Bazley's bounds for two particles in a two-dimensional trap, with inverse-quartic repulsion

Two particles in ℝ² have H = ½(p₁² + p₂² + r₁² + r₂²) + V in oscillator units, with V = 100/r⁴ at distance r. E is the second level with relative angular momentum 4 (as for bosons) and an unexcited centre of mass.

Bounds are rounded outwards (lower ones down, upper ones up). Gaps come from the printed numbers.

Write the state as f(r) times the free r⁴ exp(−r²/4). On f, H = 6 + K + V, and means ⟨…⟩ have the weight r⁹ exp(−r²/2). Here Krᵏ = k rᵏ − k(k + 8) rᵏ⁻², so Kr² = −20 + 2r². ⟨Krᵏ⟩ = 0 gives ⟨r⁻⁴⟩ = 1/48, ⟨r⁻²⟩ = 1/8, ⟨r²⟩ = 10, ⟨r⁴⟩ = 120, ⟨r⁶⟩ = 1680 and ⟨r⁸⟩ = 26880.

K has eigenfunctions f₀ = 1 and f₁ = 1 − (1/10)r², at 0 and 2, and ⟨f₁²⟩ = ⟨1 − (1/5)r² + (1/100)r⁴⟩ = 1 − 2 + 6/5 = 1/5. If P projects on the first n, Schwarz's inequality gives Bazley's V ≥ P(PV⁻¹P)⁻¹P. K plus this smaller operator is an n × n matrix with all other levels untouched, so its levels are lower bounds. V⁻¹ = r⁴/100 needs
⟨f₀|r⁴|f₀⟩ = ⟨r⁴⟩ = 120
⟨f₀|r⁴|f₁⟩ = ⟨r⁴ − (1/10)r⁶⟩ = 120 − 168 = −48
⟨f₁|r⁴|f₁⟩ = ⟨r⁴ − (1/5)r⁶ + (1/100)r⁸⟩ = 120 − 336 + 1344/5 = 264/5.
Normalized, V⁻¹ ≈ [[1.200, −1.073], [−1.073, 2.640]], which is inverted before rounding.
For n = 2, inverting and adding K gives [[1.3095, 0.5324], [0.5324, 2.5952]], with second eigenvalue 1.95235 + √(0.64285² + 0.5324²) ≈ 2.787 < 4, so E − 6 ≥ 2.787.

From above, ⟨1/r⁴ − (1/10)/r²⟩ = 1/48 − 1/80 = 1/120 and ⟨1/r⁴ − (1/5)/r² + 1/100⟩ = 1/48 − 1/40 + 1/100 = 7/1200 give the Ritz matrix [[2.083, 1.863], [1.863, 4.917]], with second eigenvalue 3.5 + √(1.417² + 1.863²) ≈ 5.841. Here are the bounds on E − 6, with gaps relative to V's shift of this level, about 1.35.
n | lower | upper | gap
2 | 2.787 | 5.841 | 226%
3 | 3.292 | 3.362 | 5.2%
4 | 3.346 | 3.358 | 0.89%
8 | 3.3515 | 3.3540 | 0.19%
16 | 3.352936 | 3.352989 | 0.0039%
32 | 3.35298431 | 3.35298509 | 5.8×10⁻⁵%
Inner projections and Rayleigh–Ritz on 16 powers of r, odd ones included (0.10 s), give 3.352984690 ≤ E − 6 ≤ 3.352984776. Altogether 9.352984690 ≤ E ≤ 9.352984776.